Bose–Hubbard model on the simple cubic lattice at fixed chemical potential: moment bootstrap

Each site of the infinite simple cubic lattice holds any number of bosons, n = b†b. A site has 6 neighbours.
H = −Σ_⟨ij⟩ (b_i†b_j + h.c.) + 6 Σ n_i(n_i − 1) − 7 Σ n_i.
Bound e, the lowest energy per site over all particle numbers.

Bounds and proved ranges are rounded outwards (lower ends down, upper ends up). Gaps come from the rounded bounds.

For a first lower bound, dropping (b_i − b_j)†(b_i − b_j) ≥ 0 from every bond leaves 6n(n − 1) − 13n on each site. For n = 0, 1, 2, … this convex function starts 0, −13, −14, −3, 20, so e ≥ −14.

Trial states give the upper bounds −10.172 from a mean-field product with ⟨n⟩ = 1.40 and |⟨b⟩| = 1.06; −10.210 from a product of clusters of 4 sites.

The bootstrap works with the moments of a large periodic lattice's ground state, which stays a ground state when averaged over the space group, complex conjugation and the global phase. Let 1 be a neighbour of site 0, and average over the choices. Then
e = −7⟨n⟩ + 6⟨b†²b²⟩ − 6⟨b₀†b₁⟩.
Minimizing this under constraints that the ground state obeys gives a lower bound. For any operators O, the matrix ⟨O†O′⟩ is positive (positivity), and ⟨[H, O]⟩ = 0 (stationarity). As no O can lower the energy, the matrix G(O, O′) = ½⟨O†[H, O′] + O′†[H, O]⟩ is positive too (stability). For example,
G(b, b) = 7⟨n⟩ − 12⟨b†²b²⟩ + 6⟨b₀†b₁⟩
G(b†, b†) = −7 + 17⟨n⟩ + 12⟨b†²b²⟩ − 6⟨b₀†b₁⟩
G(n, n) = 6⟨b₀†b₁⟩
G(b², b²) = 2⟨b†²b²⟩ − 24⟨b†³b³⟩ + 12⟨b₀†²b₀b₁⟩
G(b†b², b†b²) = −5⟨b†²b²⟩ − 29⟨b†³b³⟩ − 12⟨b†⁴b⁴⟩ + 12⟨b₀†²b₀b₁⟩ + 6⟨b₀†³b₀²b₁⟩
G(b†², b†²) = −4 + 136⟨n⟩ + 142⟨b†²b²⟩ + 24⟨b†³b³⟩ − 24⟨b₀†b₁⟩ − 12⟨b₀†²b₀b₁⟩
G(b, b†b²) = −5⟨b†²b²⟩ − 12⟨b†³b³⟩ + 6⟨b₀†²b₀b₁⟩

The first rung is positivity for the operators 1, b₀², b₀³, and b, b† and n on site 0 and its 6 neighbours. Later rungs add stationarity and stability, which grow with the moments in use, and these groups of operators with their adjoints (not counting any that the first rung has):
hops (12 operators): b_i†b_j, n_j on bonds at site 0
far (36 operators): b within two steps
cubics (62 operators): b_i, n_i b_i, n_i b_j, b_i†b_j² on the hops' bonds
pairs (25 operators): b_i², b_i b_j there
quartics (37 operators): b_i†²b_i², b_i†²b_i b_j, n_i n_j there
integers: ⟨O†(n₀ − m)(n₀ − m − 1)O′⟩ is positive, for m = 0…3 and O of degree 2 or less
Each dual certificate is checked in interval arithmetic. Its residual is controlled by a priori bounds ⟨b†ᵏbᵏ⟩ ≤ 2.1, 2.3, 1.8, 1.7, … for k = 1, 2, …, which follow from G(bᵏ, bᵏ) ≥ 0.

Each row keeps the earlier constraints. Where there was a choice, the first column shows the gap that each candidate would leave, and the best was taken. Gaps to −10.210 are relative to the size of the best trial state's hopping energy, which is 6.75.
gap if added | added | moments | largest matrix | e ≥ | gap | seconds (other candidates excluded)
– | first rung | 9 | 8 | −15.042 | 72% | 0.02
– | stationarity and stability | 15 | 8 | −15.042 | 72% | 0.03
hops 15%, far 72%, cubics 22%, pairs 72%, quartics 50%, integers 56% | hops | 58 | 20 | −11.244 | 15% | 0.05
far 15%, cubics 10%, pairs 11%, quartics 7.9%, integers 15% | quartics | 138 | 57 | −10.743 | 7.9% | 0.2
far 7.9%, cubics 7.0%, pairs 7.9%, integers 7.4% | cubics | 355 | 57 | −10.685 | 7.0% | 0.9
far 5.3%, pairs 7.0%, integers 6.8% | far | 495 | 57 | −10.568 | 5.3% | 2
pairs 5.3%, integers 5.1% | integers | 495 | 57 | −10.557 | 5.1% | 2
– | pairs | 495 | 57 | −10.552 | 5.1% | 2
The last rung has 46 stationarity equations. Its gap is 12% without stability, 10%* without quartics, 8.4% without hops, 7.3% without cubics, 6.8% without far, 5.3% without integers and still 5.1% without pairs or without stationarity. An asterisk means that the solver stalled short of the optimum, and the entry is the best that was certified with those constraints or some of them.

Some optimal moments of the first and last rungs follow. They are uncertified, and quantities at an optimum use their unrounded values. Extremizing a moment on the last rung, with the energy held below the best trial state's, proves a range for it. A dash marks a first-rung moment that isn't in e.
moment | first rung | last rung | proved range
⟨n⟩ | 1.58 | 1.41 | 1.30 to 1.51
⟨b†²b²⟩ | 0.92 | 1.04 | 0.81 to 1.24
⟨b₀†b₁⟩ | 1.58 | 1.15 | 0.97 to 1.23
⟨n₀n₁⟩ | – | 1.93 | 1.66 to 2.20
⟨b†³b³⟩ | – | 0.33 | 0.20 to 0.43
At the last optimum, G(b, b†b²)² ≤ G(b, b) G(b†b², b†b²) reads 1.78² ≤ 4.33 × 2.72. The density is strictly between 1 and 2, which excludes a Mott insulator of integer filling. In all, −10.552 ≤ e ≤ −10.210. Fitted to the last rung's moments, the operator A ≈ b₀ + 0.94n₀b₀ − 0.3 Σ_j b_j + 0.051n₀ Σ_j b_j − 0.09 Σ_j n_j b_j has ⟨A†A⟩ = 0.0018 before rounding, against 1.4 for its first term alone, so its square is a nearly tight constraint.

With stationarity, stability, hops, quartics and cubics added, at other chemical potentials:
coefficient of Σ n | e ≥ | trial state's e | ⟨n⟩
−1 | −3.76 | −3.38 | 0.71 to 1.04
−4 | −6.83 | −6.40 | 0.97 to 1.30
−10 | −15.33 | −14.80 | 1.50 to 1.82
−13 | −20.74 | −20.18 | 1.76 to 2.07